Delsarte–Yudin bounds for 19 particles on the sphere S⁷ with the attractive–repulsive power law r⁶ − 10r²

N = 19 classical particles lie on the unit sphere in ℝ⁸, and r is the chord between two. The energy E sums r⁶ − 10r² over all 171 pairs, and E₀ is its minimum. Particles may coincide.

Bounds are rounded outwards (lower ones down, upper ones up). Gaps and the slack on the trial come from the printed bounds.

Write r⁶ − 10r² as f(t), with t = x·y = 1 − r²/2. The zonal polynomials of S⁷ are P₁ = t, P₂ = (8t² − 1)/7, P₃ = (10t³ − 3t)/7, P₄ = (40t⁴ − 20t² + 1)/21, P₅ = (56t⁵ − 40t³ + 5t)/21, … By the addition theorem, each structure factor S_k = 1 + (2/19) Σ_pairs P_k(t) is a sum of squares. For h = Σ c_k P_k,
E = 180.5 c₀ − 9.5 h(1) + Σ_pairs (f − h) + 9.5 Σ_(k≥1) c_k S_k,
so E₀ ≥ 180.5 c₀ − 9.5 h(1) if h ≤ f and c₁, c₂, … ≥ 0. Numerically f = −9.00 − 6.40 P₁ + 21.0 P₂ − 5.60 P₃. The negative P₁ term rules out h = f.

Linear programs find h, and interval arithmetic proves h ≤ f. The dual optimum (uncertified) gives a particle w partners at each contact point t, and its first negative S_k shows the least degree worth trying next.
degree | t (w) with w ≥ 0.01 | f(t) | lower bound | next S_k ≤ −0.002 (k ≤ 14) | seconds
1 | 0.087 (18) | −12.172 | −2082 | S₂ = −1.4 | 0.03
2 | 0.225 (17.5), 1 (0.49) | −11.776, 0 | −1959.1 | – | 0.03

The best of 300 descents puts the particles on 8 sites, to within r = 0.02: 3 sites holding 3 and 5 sites holding 2. Pairs of sites lie at t = 0.087 (×28). Its S_k start 3.9, 0.26, 1.9, 3.1, 2.8, 2.2. Its verified energy gives −1959.1 ≤ E₀ ≤ −1910.9. Random positions average −1539.0, so the correlation energy (the amount that the upper bound saves) is 371.9. Relative to the correlation energy, the gap is 46% at degree 1 and 13% at 2.

A short certificate is exactly
h = −10.854 + 10.85 P₂,
with h ≤ f proved on 11 subintervals. It has h(1) = −0.004 against f(1) = 0, so E₀ ≥ −1959.2. Its slack on the trial is 48.3. From unrounded values, S₂ supplies 54.8% of that. The table shares out the rest, assigning the trial's pairs to the nearest local minimum of f − h.
t | P₂ | f | h | pairs | share of slack
0.225 | −0.085 | −11.776 | −11.776 | 157 | 45.1%
1 | 1 | 0 | −0.004 | 14 | 0.1%

The same h gives E₀ ≥ −5.427N² + 0.002N for every N.
N | lower | trial's sites × occupancy | upper
17 | −1568.4 | 1×3 + 7×2 | −1533.6
18 | −1758.4 | 2×3 + 6×2 | −1716.1
19 | −1959.2 | 3×3 + 5×2 | −1910.9
20 | −2170.8 | 4×3 + 4×2 | −2117.8
21 | −2393.3 | 5×3 + 3×2 | −2336.9

Must particles come close? If all pairs have r ≥ r₀, h ≤ f is only needed there, and degree 14 gives E ≥ −1957.5 for r₀ = 0.4, E ≥ −1956.5 for r₀ = 0.5 and E ≥ −1955.1 for r₀ = 0.6. The upper bound isn't exceeded, so this decides nothing.